Ranking 4 shapes of H₈⁷⁺

Shape I: Sites 1–8 are fixed at (0,1,1), (0,2,0), (0,2,2), (1,1,0), (1,1,2), (2,0,0), (2,1,1) and (2,2,2), in units of 2.2/√2.
Shape II: Sites 1–8 are fixed at (0,1,0), (1,1,1), (1,2,0), (1,3,1), (2,0,1), (2,1,0), (2,2,1) and (3,2,2), in units of 2.2/√2.
Shape III: Sites 1–8 are fixed at (0,3,1), (1,0,1), (1,1,0), (1,2,1), (2,0,0), (2,2,0), (3,1,0) and (3,2,1), in units of 2.2/√2.
Shape IV: Sites 1–8 are fixed at (0,0,2), (0,1,1), (0,2,2), (1,1,0), (1,1,2), (2,0,2), (2,1,1) and (2,2,2), in units of 2.2/√2.
Each site holds a proton. An electron in ℝ³ has H = −½Δ − Σ Zᵢ/rᵢ in atomic units, Zᵢ being the 8 charges and rᵢ its distances to them. How do I, II, III and IV rank by the ground energy E, and by E + U with the nuclear repulsion U?

Bounds are rounded outwards (lower ones down, upper ones up). Differences and the percentage come from the printed bounds.

First, each one's point group, its repulsion, and the upper bound from an atomic orbital exp(−Zᵢrᵢ) on the best site:
I (Cs): U = 12/2.2 + 4/√9.68 + 8/√14.52 + 3/4.4 + 1/√29.04 is in [9.707035, 9.707036]. Site 1 feels the potential 4/2.2 + 1/3.11 + 2/3.81 ≈ 2.66, and gives E ≤ −3.08.
II (C₁): U = 13/2.2 + 3/√9.68 + 9/√14.52 + 1/4.4 + 1/√24.2 + 1/√33.88 is in [9.837568, 9.837569]. Site 2 feels the potential 5/2.2 + 1/3.11 + 1/3.81 ≈ 2.86, and gives E ≤ −3.26.
III (Cs): U = 11/2.2 + 4/√9.68 + 8/√14.52 + 1/4.4 + 2/√24.2 + 2/√33.88 is in [9.362538, 9.362539]. Site 3 feels the potential 4/2.2 + 1/3.11 + 2/3.81 ≈ 2.66, and gives E ≤ −3.08.
IV (C₂v): U = 12/2.2 + 6/√9.68 + 8/√14.52 + 2/4.4 is in [9.937019, 9.937020]. Site 5 feels the potential 6/2.2 + 1/3.11 ≈ 3.05, and gives E ≤ −3.43.

By Lieb's monotonicity theorem, E can't fall if none of the 28 distances shrinks. No matching of equal nuclei does that for any two of I, II, III and IV.

Write E = −k²/2. Relative to −½Δ + k²/2, each k/rᵢ has the eigenvalue 1/n on the nth shell of Sturmians (hydrogen orbitals with exponent k) about its site. Raising these to 1/(N+1) past shell N can only strengthen the attraction, and dropping them only weaken it, so finite matrices enclose E (Birman–Schwinger). The table has these enclosures, and how many of the 6 pairs they order.
N | I | II | III | IV | by E | by E+U | time
2 | [−5.61, −1.84] | [−5.62, −1.96] | [−5.60, −1.81] | [−5.61, −1.90] | 0 | 0 | 0.2 s
4 | [−3.67, −3.01] | [−3.81, −3.13] | [−3.63, −2.91] | [−3.75, −3.16] | 0 | 0 | 0.2 s
7 | [−3.520, −3.478] | [−3.671, −3.627] | [−3.456, −3.396] | [−3.648, −3.615] | 5 | 5 | 1.3 s

N = 7 leaves open II/IV in E, and I/II in E + U. The ground state is invariant under its point group, and the same shells give a floor ρ under the second invariant level. So an invariant Gaussian trial function with variance σ² has Temple's E ≥ ⟨H⟩ − σ²/(ρ − ⟨H⟩).
I: 503 functions (45 s) give E ≤ ⟨H⟩ ≤ −3.505885 and σ² ≤ 7.15×10⁻⁵; with ρ = −3.1, E(I) ≥ −3.505885 − 7.15×10⁻⁵/0.405885 ≥ −3.50607.
II: 904 functions (87 s) give E ≤ ⟨H⟩ ≤ −3.6573094 and σ² ≤ 3.32×10⁻⁵; with ρ = −3.1, E(II) ≥ −3.6573094 − 3.32×10⁻⁵/0.5573094 ≥ −3.657369.
IV: 315 functions (43 s) give E ≤ ⟨H⟩ ≤ −3.6351345 and σ² ≤ 3.96×10⁻⁵; with ρ = −3.02, E(IV) ≥ −3.6351345 − 3.96×10⁻⁵/0.6151345 ≥ −3.635199.

With the best bounds above, the differences in E are IV − II in [0.02211, 0.02224], I − IV in [0.12906, 0.12932] and III − I in [0.049, 0.111]. So II < IV < I < III. The widest enclosure is 30% of the least difference between II and III, 0.2013094. Despite a smaller U, II binds the electron better than IV. The single orbitals wrongly put IV below II. The differences in E + U are II − III in [0.213, 0.274], I − II in [0.02070, 0.02096] and IV − I in [0.10066, 0.10093]. So III < II < I < IV. II beats I although its nuclei repel more.